Stretching zero-point energy of HGaF

Consider the 2 bonds of HGaF, leaving out all other motion: 1 is Ga–F (1.781 Å, a = 1.81 Å⁻¹); 2 is Ga–H (1.620 Å, a = 1.67 Å⁻¹). With Δrᵢ a bond's extension and aᵢ its Morse parameter, let xᵢ = aᵢΔrᵢ ∈ ℝ, pᵢ = −i∂/∂xᵢ and yᵢ = 1 − exp(−xᵢ). Wilson's kinetic matrix and B3LYP/def2-TZVPP force constants, rounded and without couplings under 0.4%, give symmetric matrices g and f. In cm⁻¹, H = p·gp + y·fy, with

p·gp = 3.71p₁² + 47.3p₂² − 0.59p₁p₂,
y·fy = 27100y₁² + 14200y₂².

Bound its lowest eigenvalue E. All claims are about this model, not about experiment.

Bounds, including any figure marked "at least" or "at most", are rounded outwards (lower ones down, upper ones up); within lower bounds, ε and d·η/2 are rounded up, and the bonds' energies down, while the full N is shrunk slightly. The percentages below come from the printed numbers.

Uncoupled, each bond would be a Morse oscillator with energy √(gᵢᵢfᵢᵢ) − gᵢᵢ/4, in all 316.15451 + 807.72366 = 1123.87817. Since |2gᵢⱼpᵢpⱼ| ≤ ε(gᵢᵢpᵢ² + gⱼⱼpⱼ²) for ε = |gᵢⱼ|/√(gᵢᵢgⱼⱼ), and likewise for f, paying for the cross terms leaves the shares (0.977, 0.977) of the gᵢᵢ and (1, 1) of the fᵢᵢ. So E ≥ 312.5 + 798.51 = 1111.01, and with one quantum in bond 1 the next level is at least 1730.59.

Completing a square with any vector field F(x) gives p·gp ≥ div F − F·g⁻¹F. Take F = N(y − η) for a matrix N with diagonal d, so that div F = Σdᵢ(1 − yᵢ), and put η = f⁻¹d/2. What remains is a quadratic form, and

E ≥ tr N − d·η/2 whenever f − Nᵀg⁻¹N ⪰ 0.

For N = diag(311.4, 813.8) that matrix has the pivots 950, 0.249, and E ≥ 1125.2 − 12.56. The choice N = √(gf) makes the matrix vanish. Its trace is half the sum of the harmonic frequencies 634.0, 1639.2, which before their rounding is at least 1136.57396. It has d = (317.04, 819.53) and η = (0.00585, 0.0289), whose unrounded values give d·η/2 ≤ 12.75181. A rounded version that passes the test exactly is N = [317.03, −3.69; −7.03, 819.52], which gives 1123.798.

From above, take the product of exp(−bᵢ(1 − mᵢ)xᵢ + bᵢyᵢ), with b = (85.47, 17.33) and means ⟨y⟩ = m = (0.00585, 0.0289). Its energy is 555.6291 (kinetic) + 555.4617 (variances) + 12.7874 (m·fm). Ritz's method multiplies it by polynomials in y. Each distance below is to the best opposite bound, 1123.822417 or 1123.822419, relative to the anharmonic correction 12.75181.

method | bound | distance | time
N diagonal | ≥ 1112.64 | 88% | 20 ms
N full (4 entries) | ≥ 1123.82215 | 0.0021% | 2 ms
degree 0 (1 function) | ≤ 1123.879 | 0.44% | 10 ms
degree 2 (6 functions) | ≤ 1123.8235 | 0.0085% | 10 ms
degree 4 (15 functions) | ≤ 1123.822422 | 3.9×10⁻⁵% | 10 ms
degree 6 (28 functions) | ≤ 1123.822419 | 1.6×10⁻⁵% | 10 ms

Temple's inequality, with the variance 0.0002828 at degree 6 and the next level's bound 1730.59, gives E ≥ 1123.822417. That beats the full N. So 1123.822417 ≤ E ≤ 1123.822419 for HGaF, and the uncoupled value is too high by at least 0.055.

Relative to the diagonal, bonds 1 and 2 are coupled by −0.022 in g and 0 in f, and their y's have correlation −0.010 in the Ritz state. Ignoring it costs at most 12 from below (N diagonal) and at most 0.057 from above (a product).

For other masses, recalculate the full N, and the Ritz value at degree 6 with b and m adapted to the new g. A deuteron on bond 2 makes g₂₂ = 23.99 and 893.71678 ≤ E ≤ 893.71719.

Gaps and ratios use the printed bounds unless stated. Intermediate decimals and uncertified values are each rounded from full precision. The final lower bound is from Temple's inequality. The rounded N that is printed proves less.